Building a superpotential for a sum of two powers, one function at a time

In the continuum in three dimensions, H = −∇² + V(r) (ħ = 1, mass ½), with V(r) = √r − 1/r. Bound the lowest level E with ℓ = 0 and with ℓ = 1 by factorizing H. Errors are relative to the kinetic energy.

Bounds are rounded outwards (lower ones down, upper ones up). Errors come from the printed numbers, unless stated otherwise.

For ℓ = 0 and any φ(r), let A = d/dr − 1/r + φ. On reduced radial functions H = A†A + L, where L = V + φ′ + 2φ/r − φ², so E ≥ inf L (Barta), as A†A ≥ 0. If the solution of Au = 0 has a finite norm and energy, it gives the upper bound ⟨L⟩. Maximizing inf L is a convex problem. Of 28 candidate terms, each step adds the one that does best and can be rounded and proved in interval arithmetic, with near ties going to the shorter formula. A few of the others, picked by rank, are compared with it, using unrounded and uncertified optima. The tables give each step's bounds, L at a few radii, and the time to round and prove the lower bound. Errors are measured from the middle of the node count's interval.

1. Alone, a constant leaves an error of 24%. Using 1/(5 + r) instead would make it 1.8 times as large, and using e^(−0.2r) instead would make it 2.0 times as large. With φ = 0.8, L = 0.6/r − 0.64 + √r ≥ 0.953, tightest at r ≈ 1.1. Here u = r exp(−0.8r).
2. Adding 1/(5 + r) removes 97% of the error. That gain would be 96% as large with r e^(−0.2r), 91% with r/√(25 + r²) and under 1% with 1/r. With φ = 1.85 − 6.54/(5 + r), L = 2.7/r − 3.4225 + √r − 13.08/(r(5 + r)) + 24.198/(5 + r) − 36.2316/(5 + r)² ≥ 1.1229, tightest at r ≈ 0.77 and 2.8. Here u = r (5 + r)^(6.54) exp(−1.85r).
3. Adding r/(1 + r²) removes 78% of the error. That gain would be 95% as large with r/√(0.25 + r²), 57% with r e^(−4r²) and under 1% with 1/r. With φ = 1.8556 − 6.69/(5 + r) + 0.0321r/(1 + r²), L = 2.7112/r − 3.44325136 + √r − 13.38/(r(5 + r)) + 24.827928/(5 + r) + 0.0963/(1 + r²) − 0.11912952r/(1 + r²) − 38.0661/(5 + r)² + 0.429498r/((5 + r)(1 + r²)) − 0.06523041r²/(1 + r²)² ≥ 1.1265, tightest at r ≈ 1.2 and 2.2.
4. Adding r e^(−0.04r²) removes 48% of the error. That gain would be 93% as large with r/(25 + r²). With φ = 1.94 − 7.12/(5 + r) + 0.03184r/(1 + r²) − 0.01286r e^(−0.04r²), φ′ = 7.12/(5 + r)² − 0.03184(1 + r)(r − 1)/(1 + r²)² + 0.0005144(2r² − 25)e^(−0.04r²) and L ≥ 1.12698, tightest at r ≈ 0.37, 1.4 and 3.0.
5. Adding r e^(−4r²) removes 59% of the error. That gain would be 77% as large with r/√(0.25 + r²). With φ = 1.944 − 7.165/(5 + r) + 0.03807r/(1 + r²) − 0.01302r e^(−0.04r²) + 0.0066r e^(−4r²), φ′ = 7.165/(5 + r)² − 0.03807(1 + r)(r − 1)/(1 + r²)² + 0.0005208(2r² − 25)e^(−0.04r²) + 0.0066(1 − 8r²)e^(−4r²) and L ≥ 1.12729, tightest at r ≈ 0.81, 1.5 and 3.1.

A validated node count gives 1.127509870 < E < 1.127509871, with a kinetic energy near 0.734.
step | lower | error | upper | error | L(0.2) | L(0.8) | L(1.5) | L(2.5) | L(4) | time
1 | 0.953 | 24% | 1.154 | 3.6% | 2.807 | 1.004 | 0.985 | 1.181 | 1.510 | 4 ms
2 | 1.1229 | 0.63% | 1.127536 | 0.0036% | 1.2613 | 1.1230 | 1.1259 | 1.1233 | 1.1305 | 20 ms
3 | 1.1265 | 0.14% | 1.1275167 | 0.00093% | 1.1446 | 1.1269 | 1.1266 | 1.1266 | 1.1368 | 50 ms
4 | 1.12698 | 0.072% | 1.12751047 | 0.000082% | 1.1394 | 1.12784 | 1.12701 | 1.12705 | 1.12755 | 90 ms
5 | 1.12729 | 0.030% | 1.12751002 | 0.000020% | 1.12932 | 1.12729 | 1.12729 | 1.12736 | 1.12758 | 0.3 s

Refitting without one term multiplies the final unrounded error by 69 (a constant), 50 (1/(5 + r)), 9.9 (r/(1 + r²)), 3.6 (r e^(−0.04r²)) and 2.4 (r e^(−4r²)). At step 4 the dual optimum (uncertified), the lowest-energy distribution that these terms can't rule out, puts probabilities 0.1040, 0.6352 and 0.2608 at r ≈ 0.3907, 1.279 and 3.066. Its ⟨r⟩ ≈ 1.65 and ⟨V⟩ ≈ 0.392 compare with the true 1.65 and 0.393.

For ℓ = 1, L = V + φ′ + 4φ/r − φ².

1. Alone, a constant leaves an error of 20%. Using 1/(10 + r) instead would make it 1.5 times as large, and using e^(−0.1r) instead would make it 1.6 times as large. With φ = 0.8, L = 2.2/r − 0.64 + √r ≥ 1.817, tightest at r ≈ 2.7. Here u = r² exp(−0.8r).
2. Adding e^(−0.2r) removes 98% of the error. That gain would be 99% as large with r e^(−0.1r). With φ = 1.35 − 1.021e^(−0.2r), L = 4.4/r − 1.8225 + √r − 4.084e^(−0.2r)/r + 2.9609e^(−0.2r) − 1.042441e^(−0.4r) ≥ 1.9386, tightest at r ≈ 4.1. Here u = r² exp(−1.35r − 5.105e^(−0.2r)).
3. Adding r e^(−0.25r²) removes 48% of the error. That gain would be 79% as large with r/√(1 + r²). With φ = 1.38 − 1.0893e^(−0.2r) + 0.0174r e^(−0.25r²), L = 4.52/r − 1.9044 + √r − 4.3572e^(−0.2r)/r + 3.224328e^(−0.2r) − 1.18657449e^(−0.4r) + 0.087e^(−0.25r²) − 0.048024r e^(−0.25r²) − 0.0087r²e^(−0.25r²) + 0.03790764r e^(−0.05r(4 + 5r)) − 0.00030276r²e^(−0.5r²) ≥ 1.9399, tightest at r ≈ 1.1, 2.1 and 5.1.

A validated node count gives 1.94131508 < E < 1.94131509, with a kinetic energy near 0.622.
step | lower | error | upper | error | L(0.8) | L(1.9) | L(2.9) | L(4.2) | L(7) | time
1 | 1.817 | 20% | 1.965 | 3.8% | 3.004 | 1.896 | 1.822 | 1.933 | 2.320 | 3 ms
2 | 1.9386 | 0.44% | 1.941344 | 0.0046% | 1.9879 | 1.9391 | 1.9402 | 1.9387 | 1.9747 | 20 ms
3 | 1.9399 | 0.23% | 1.9413191 | 0.00065% | 1.9433 | 1.9401 | 1.9414 | 1.9417 | 1.9565 | 70 ms

At step 3 the dual optimum (uncertified), the lowest-energy distribution that these terms can't rule out, puts probabilities 0.665 and 0.335 at r ≈ 2.08 and 4.99. Its ⟨r⟩ ≈ 3.05 and ⟨V⟩ ≈ 1.32 compare with the true 3.03 and 1.32.

These factorizations alone put the excitation energy between 0.8123 and 0.8141.